A lower bound worked in full for methyldiazene (CH₃NNH), (4e, 4o)

The model geometry is Cs, with these bond lengths in Å: N1–N2 1.23; C–N2 1.45; N1–H1 1.03; C–H2 1.10; C–H3, C–H4 1.10. Angles: N1–N2–C 113°, H2–C–N2 113°, H3–C–N2 108°, H1–N1–N2 107°. Dihedrals: H3–C–N2–N1 −122°, N1–N2–C–H2 0°, H1–N1–N2–C 180°. H is the Coulomb Hamiltonian of 4 electrons in the 4 natural orbitals of a ¹A′ CASSCF/def2-SVP solution, with 10 inner orbitals (9 a′, 1 a″) kept full.

Orbitals (Cs labels; main atomic weights):
1 (a′): σ(C–N2); N2 2p 49%, C 2p 35%
2 (a″): π(N1–N2); N1 2p 51%, N2 2p 48%
3 (a″): π*(N1–N2); N2 2p 50%, N1 2p 48%
4 (a′): σ*(C–N2); C 2p 39%, N2 2p 28%

With E_pq = Σ_σ a†_pσ a_qσ, and leaving out the constant energy of the nuclei and inner orbitals, H = Σ h_pq E_pq + ½ Σ (pq|rs)(E_pq E_rs − δ_qr E_ps). The integrals below, rounded to whole millihartrees (mEh), define this finite model, whose lower bounds say nothing about the continuum. Those not related to them by permutation symmetry are zero.
h₁₁ = −2307, h₂₂ = −1890, h₃₃ = −1607, h₄₄ = −1341, h₁₄ = 271, h₂₃ = −229
(11|11) = 726, (22|22) = 536, (33|33) = 590, (44|44) = 763, (11|22) = 430, (11|33) = 461, (11|44) = 719, (22|33) = 550, (22|44) = 431, (33|44) = 470
(12|12) = 16, (13|13) = 21, (14|14) = 193, (23|23) = 178, (24|24) = 12, (34|34) = 20
(11|14) = −73, (11|23) = 126, (12|13) = 17, (12|24) = −11, (12|34) = −15, (13|24) = −13, (13|34) = −19, (14|22) = −104, (14|23) = −60, (14|33) = −126, (14|44) = −73, (22|23) = −3, (23|33) = 10, (23|44) = 138, (24|34) = 15

Enclose its lowest singlet energy E by a trial state and a certificate short enough to check.

Energy bounds are rounded outwards (lower ones down, upper ones up), and floors on eigenvalues and the certificate's constant are rounded down. Gaps come from the printed energies.

The determinant Φ with occupations |2200⟩ has E₀ = 2h₁₁ + 2h₂₂ + (11|11) + (22|22) + 4(11|22) − 2(12|12) = −5444. These orthogonal functions have its spin:
E₃₂²Φ/2, with coupling to Φ (23|23) = 178, lies −2h₂₂ + 2h₃₃ − (22|22) + (33|33) − 4(11|22) + 4(11|33) + 2(12|12) − 2(13|13) = 734 above it
E₄₁²Φ/2, with coupling to Φ (14|14) = 193, lies −2h₁₁ + 2h₄₄ − (11|11) + (44|44) − 4(11|22) + 4(22|44) + 2(12|12) − 2(24|24) = 1981 above it
E₃₂E₄₁Φ, with squared norm 4 and coupling to Φ −2(13|24) + 4(14|23) = −214
E₃₁²E₄₂²Φ/4, with coupling to Φ 0
On Φ and these, H − E₀ has the lower triangle [0; 178, 734; 193, 0, 1981; −214, −210, −210, 6786; 0, 193, 178, −214, 2741]. The coefficients 1, −0.22, −0.09, 0.02, 0.02 give E ≤ −5444 − 66.1439/1.0585 ≤ −5506.48. Full CI, which is numerically exact, gives E ≤ −5507.695, so the correlation energy E₀ − E is 63.695 mEh.

On 4 electrons, H is a sum over pairs of K = (h + h′)/3 + v, where h and h′ act on the pair's two electrons and v is their repulsion. A singlet has on average 3 singlet and 3 triplet pairs. Each costs at least K's lowest eigenvalue for its spin (the D condition). The normalized pair 11 has 2×(−2307)/3 + 726 = −812.0, and 12 has (−2307 − 1890)/3 + 430 ± 16. Here are K's blocks, as rounded lower triangles, each with a floor on its eigenvalues that was proved by exact elimination.
Singlet 11, 14, 22, 23, 33, 44: [−812.0; 24.5, −304.0; 16.0, −15.6, −724.0; 24.0, −28.0, −112.2, −437.7; 21.0, −26.9, 178.0, −93.8, −481.3; 193.0, 24.5, 12.0, 21.2, 20.0, −131.0] ≥ −867.3
Singlet 12, 13, 24, 34: [−953.0; 66.7, −822.7; −24.7, −75.0, −634.0; −73.0, −54.7, 76.7, −492.7] ≥ −986.1
Triplet 12, 13, 24, 34: [−985.0; 32.7, −864.7; 2.7, 45.0, −658.0; 47.0, 16.7, 46.7, −532.7] ≥ −997.5
Triplet 14, 23: [−690.0; −2.0, −793.7] ≥ −793.8
So E ≥ −3×986.1 − 3×997.5 = −5950.8, a gap of 696% of the correlation energy.

Holes give the Q condition. The full shell has the Fock elements F₁₁ = −2307 + 726 + 2×430 − 16 + 2×461 − 21 + 2×719 − 193 = 1409, F₂₂ = −1890 + 536 + 2×430 − 16 + 2×550 − 178 + 2×431 − 12 = 1262, F₃₃ = −1607 + 590 + 2×461 − 21 + 2×550 − 178 + 2×470 − 20 = 1726, F₄₄ = −1341 + 763 + 2×719 − 193 + 2×431 − 12 + 2×470 − 20 = 2437, F₁₄ = −305 and F₂₃ = 274, and the energy tr(h + F) = −311. Its 4 holes have −F for h and the same repulsion, and form 3 singlet and 3 triplet pairs.
Singlet 11, 14, 22, 23, 33, 44: [−213.3; 40.5, −370.0; 16.0, −15.6, −305.3; 24.0, −28.0, −133.4, −268.0; 21.0, −26.9, 178.0, −115.0, −560.7; 193.0, 40.5, 12.0, 21.2, 20.0, −861.7] ≥ −917.7
Singlet 12, 13, 24, 34: [−444.3; 51.7, −563.0; −13.3, −75.0, −790.0; −73.0, −43.3, 61.7, −897.7] ≥ −933.6
Triplet 12, 13, 24, 34: [−476.3; 17.7, −605.0; −8.7, 45.0, −814.0; 47.0, 5.3, 31.7, −937.7] ≥ −950.4
Triplet 14, 23: [−756.0; −2.0, −624.0] ≥ −756.1
So E ≥ −311 − 3×933.6 − 3×950.4 = −5963.0, a gap of 715%.

Subtracting squares first does better. Let γ_pq = ⟨E_pq⟩ and Γ_pq,rs = Σ_στ ⟨a†_pσ a†_qτ a_sτ a_rσ⟩ = Γ_qp,sr = Γ_rs,pq in a real state, so that ⟨H⟩ = Σ h_pq γ_pq + ½ Σ (pr|qs) Γ_pq,rs. ‖B‖² is ⟨B†B⟩ summed over any spin components, P†_pq = a†_p↑a†_q↓ + a†_q↑a†_p↓ (one term if p = q), and σ_pq = a†_p σ a_q with Pauli's matrices.
s₁ = ‖P†₂₂ − 0.35P†₂₃ + 0.22P†₃₃‖² = 1.2934 − 1.1225γ₂₂ − 0.1709γ₃₃ + 0.854γ₂₃ + 0.5Γ₂₂,₂₂ + 0.1225Γ₂₃,₂₃ + 0.1225Γ₂₃,₃₂ + 0.0242Γ₃₃,₃₃ − 0.7Γ₂₂,₂₃ + 0.22Γ₂₂,₃₃ − 0.154Γ₂₃,₃₃
s₂ = ‖E₁₄ + 0.1E₄₁ − 0.07E₃₂ − 0.04E₃₃‖² = 0.01γ₁₁ + 0.0049γ₂₂ + 0.0016γ₃₃ + γ₄₄ + 0.0056γ₂₃ + 1.01Γ₁₄,₄₁ + 0.0049Γ₂₃,₃₂ + 0.0016Γ₃₃,₃₃ + 0.2Γ₁₁,₄₄ − 0.14Γ₁₂,₄₃ − 0.014Γ₁₃,₄₂ − 0.088Γ₁₃,₄₃ + 0.0056Γ₂₃,₃₃
s₃ = ‖P†₂₂ + 0.24P†₃₃ + 0.19P†₁₁‖² = 1.0937 − 0.0361γ₁₁ − γ₂₂ − 0.0576γ₃₃ + 0.01805Γ₁₁,₁₁ + 0.5Γ₂₂,₂₂ + 0.0288Γ₃₃,₃₃ + 0.19Γ₁₁,₂₂ + 0.0456Γ₁₁,₃₃ + 0.24Γ₂₂,₃₃
s₄ = ‖E₁₃ + 0.89E₁₂ − 0.53E₂₄ − 0.52E₄₃‖² = 0.7921γ₂₂ + 1.2704γ₃₃ + 0.2809γ₄₄ + 1.78γ₂₃ + 0.7921Γ₁₂,₂₁ + Γ₁₃,₃₁ + 0.2809Γ₂₄,₄₂ + 0.2704Γ₃₄,₄₃ + 1.78Γ₁₂,₃₁ − 0.9256Γ₁₃,₂₄ − 1.04Γ₁₃,₃₄ − 0.9434Γ₁₄,₂₂ − 1.06Γ₁₄,₃₂ + 0.5512Γ₂₃,₄₄
s₅ = ‖E₁₄ − E₂₃ − 0.29E₃₂ + 0.16E₄₁‖² = 0.0256γ₁₁ + 0.0841γ₂₂ + γ₃₃ + γ₄₄ + 1.0256Γ₁₄,₄₁ + 1.0841Γ₂₃,₃₂ + 0.32Γ₁₁,₄₄ − 0.9Γ₁₂,₄₃ − 2.0928Γ₁₃,₄₂ + 0.58Γ₂₂,₃₃
s₆ = ‖P†₁₄ + 0.47P†₁₁‖² = 2.2209 − 1.2209γ₁₁ − γ₄₄ − 0.94γ₁₄ + 0.11045Γ₁₁,₁₁ + Γ₁₄,₁₄ + Γ₁₄,₄₁ + 0.94Γ₁₁,₁₄
s₇ = ‖P†₁₁ + 0.3P†₂₃ + 0.1P†₄₄‖² = 1.19 − γ₁₁ − 0.09γ₂₂ − 0.09γ₃₃ − 0.01γ₄₄ + 0.5Γ₁₁,₁₁ + 0.09Γ₂₃,₂₃ + 0.09Γ₂₃,₃₂ + 0.005Γ₄₄,₄₄ + 0.6Γ₁₁,₂₃ + 0.1Γ₁₁,₄₄ + 0.06Γ₂₃,₄₄
s₈ = ‖σ₁₄ − 0.1σ₄₁ + 0.05σ₃₂‖² = 0.03γ₁₁ + 0.0075γ₂₂ + 3γ₄₄ − 2.02Γ₁₄,₁₄ − 1.01Γ₁₄,₄₁ − 0.005Γ₂₃,₂₃ − 0.0025Γ₂₃,₃₂ + 0.6Γ₁₁,₄₄ − 0.2Γ₁₂,₃₄ − 0.1Γ₁₂,₄₃ + 0.02Γ₁₃,₂₄ + 0.01Γ₁₃,₄₂
s₉ = ‖σ₂₂ + 0.61σ₁₄‖² = 3γ₂₂ + 1.1163γ₄₄ − 0.7442Γ₁₄,₁₄ − 0.3721Γ₁₄,₄₁ − 3Γ₂₂,₂₂ − 2.44Γ₁₂,₂₄ − 1.22Γ₁₂,₄₂
s₁₀ = ‖E₁₂ − 0.72E₁₃ + 0.47E₂₄ − 0.14E₄₃‖² = γ₂₂ + 0.538γ₃₃ + 0.2209γ₄₄ − 1.44γ₂₃ + Γ₁₂,₂₁ + 0.5184Γ₁₃,₃₁ + 0.2209Γ₂₄,₄₂ + 0.0196Γ₃₄,₄₃ − 1.44Γ₁₂,₃₁ − 0.28Γ₁₃,₂₄ + 0.2016Γ₁₃,₃₄ + 0.94Γ₁₄,₂₂ − 0.6768Γ₁₄,₃₂ − 0.1316Γ₂₃,₄₄

In ⟨H⟩ − 304.3s₁ − 437s₂ − 59s₃ − 22s₄ − 49s₅ − 54.3s₆ − 74s₇ − 110.4s₈ − 9.3s₉ − 4s₁₀, these coefficients change:
constant: −1.2934×304.3 − 1.0937×59 − 2.2209×54.3 − 1.19×74 ≥ −666.77
γ₁₁: −2307 − 0.01×437 + 0.0361×59 − 0.0256×49 + 1.2209×54.3 + 74 − 0.03×110.4 ≈ −2173.51
γ₂₂: −1890 + 1.1225×304.3 − 0.0049×437 + 59 − 0.7921×22 − 0.0841×49 + 0.09×74 − 0.0075×110.4 − 3×9.3 − 4 ≈ −1539.18
γ₃₃: −1607 + 0.1709×304.3 − 0.0016×437 + 0.0576×59 − 1.2704×22 − 49 + 0.09×74 − 0.538×4 ≈ −1624.74
γ₄₄: −1341 − 437 − 0.2809×22 − 49 + 54.3 + 0.01×74 − 3×110.4 − 1.1163×9.3 − 0.2209×4 ≈ −2120.6
γ₁₄: 542 + 0.94×54.3 ≈ 593.04
γ₂₃: −458 − 0.854×304.3 − 0.0056×437 − 1.78×22 + 1.44×4 ≈ −753.72
Γ₁₁,₁₁: 363 − 0.01805×59 − 0.11045×54.3 − 0.5×74 ≈ 318.94
Γ₁₂,₂₁: 16 − 0.7921×22 − 4 ≈ −5.43
Γ₁₃,₃₁: 21 − 22 − 0.5184×4 ≈ −3.07
Γ₁₄,₁₄: 719 − 54.3 + 2.02×110.4 + 0.7442×9.3 ≈ 894.63
Γ₁₄,₄₁: 193 − 1.01×437 − 1.0256×49 − 54.3 + 1.01×110.4 + 0.3721×9.3 ≈ −237.96
Γ₂₂,₂₂: 268 − 0.5×304.3 − 0.5×59 + 3×9.3 = 114.25
Γ₂₃,₂₃: 550 − 0.1225×304.3 − 0.09×74 + 0.005×110.4 ≈ 506.62
Γ₂₃,₃₂: 178 − 0.1225×304.3 − 0.0049×437 − 1.0841×49 − 0.09×74 + 0.0025×110.4 ≈ 79.08
Γ₂₄,₄₂: 12 − 0.2809×22 − 0.2209×4 ≈ 4.94
Γ₃₃,₃₃: 295 − 0.0242×304.3 − 0.0016×437 − 0.0288×59 ≈ 285.24
Γ₃₄,₄₃: 20 − 0.2704×22 − 0.0196×4 ≈ 13.97
Γ₄₄,₄₄: 381.5 − 0.005×74 = 381.13
Γ₁₁,₁₄: −146 − 0.94×54.3 ≈ −197.04
Γ₁₁,₂₂: 16 − 0.19×59 = 4.79
Γ₁₁,₂₃: 34 − 0.6×74 = −10.4
Γ₁₁,₃₃: 21 − 0.0456×59 ≈ 18.31
Γ₁₁,₄₄: 193 − 0.2×437 − 0.32×49 − 0.1×74 − 0.6×110.4 = 16.28
Γ₁₂,₂₄: −22 + 2.44×9.3 ≈ 0.69
Γ₁₂,₃₁: 34 − 1.78×22 + 1.44×4 = 0.6
Γ₁₂,₃₄: −26 + 0.2×110.4 = −3.92
Γ₁₂,₄₂: −208 + 1.22×9.3 ≈ −196.65
Γ₁₂,₄₃: −120 + 0.14×437 + 0.9×49 + 0.1×110.4 = −3.68
Γ₁₃,₂₄: −30 + 0.9256×22 − 0.02×110.4 + 0.28×4 ≈ −10.72
Γ₁₃,₃₄: −38 + 1.04×22 − 0.2016×4 ≈ −15.93
Γ₁₃,₄₂: −120 + 0.014×437 + 2.0928×49 − 0.01×110.4 ≈ −12.44
Γ₁₃,₄₃: −252 + 0.088×437 ≈ −213.54
Γ₁₄,₂₂: −22 + 0.9434×22 − 0.94×4 ≈ −5.01
Γ₁₄,₃₂: −26 + 1.06×22 + 0.6768×4 ≈ 0.03
Γ₂₂,₂₃: −6 + 0.7×304.3 = 207.01
Γ₂₂,₃₃: 178 − 0.22×304.3 − 0.24×59 − 0.58×49 ≈ 68.47
Γ₂₃,₃₃: 20 + 0.154×304.3 − 0.0056×437 ≈ 64.42
Γ₂₃,₄₄: 30 − 0.5512×22 − 0.06×74 + 0.1316×4 = 13.96
Sharing each, unrounded, among its equal moments gives new integrals, and a new K.
Singlet 11, 14, 22, 23, 33, 44: [−811.13; 0.45, −774.70; 4.79, −3.54, −797.62; −7.35, −14.99, −31.28, −468.95; 18.31, −26.87, 68.47, −132.11, −512.68; 16.28, 36.54, 12.00, 9.87, 20.00, −651.48] ≥ −813.78
Singlet 12, 13, 24, 34: [−812.99; 0.68, −808.16; 0.86, −11.58, −783.99; −3.80, −15.89, 27.38, −764.47] ≥ −813.89
Triplet 12, 13, 24, 34: [−802.14; 0.08, −802.01; −0.17, 0.86, −793.86; −0.12, −0.03, −2.62, −792.42] ≥ −802.23
Triplet 14, 23: [−298.78; −15.01, −627.10] ≥ −627.79
So E ≥ −666.77 − 3×813.89 − 3×802.23 = −5515.13, a gap of 12%, and with the short trial state −5515.13 ≤ E ≤ −5506.48.

What each square buys, with the weights optimized afresh each time:
square | E ≥ with those up to it | E ≥ with all but it
s₁ | −5630.1 | −5692.8
s₂ | −5604.2 | −5534.4
s₃ | −5585.6 | −5537.4
s₄ | −5561.4 | −5543.6
s₅ | −5549.6 | −5542.5
s₆ | −5543.4 | −5527.7
s₇ | −5538.8 | −5543.4
s₈ | −5528.6 | −5530.2
s₉ | −5516.4 | −5528.1
s₁₀ | −5514.1 | −5516.4

A semidefinite program over all squares of aa, a†a† and a†a (DQG) certifies −5509.647 (a gap of 3.1%, in 0.03 s). Adding T1 and T2′, the sums of two squares of cubic operators whose three-electron terms cancel, gives −5507.714 (a gap of 0.030%, in 0.08 s).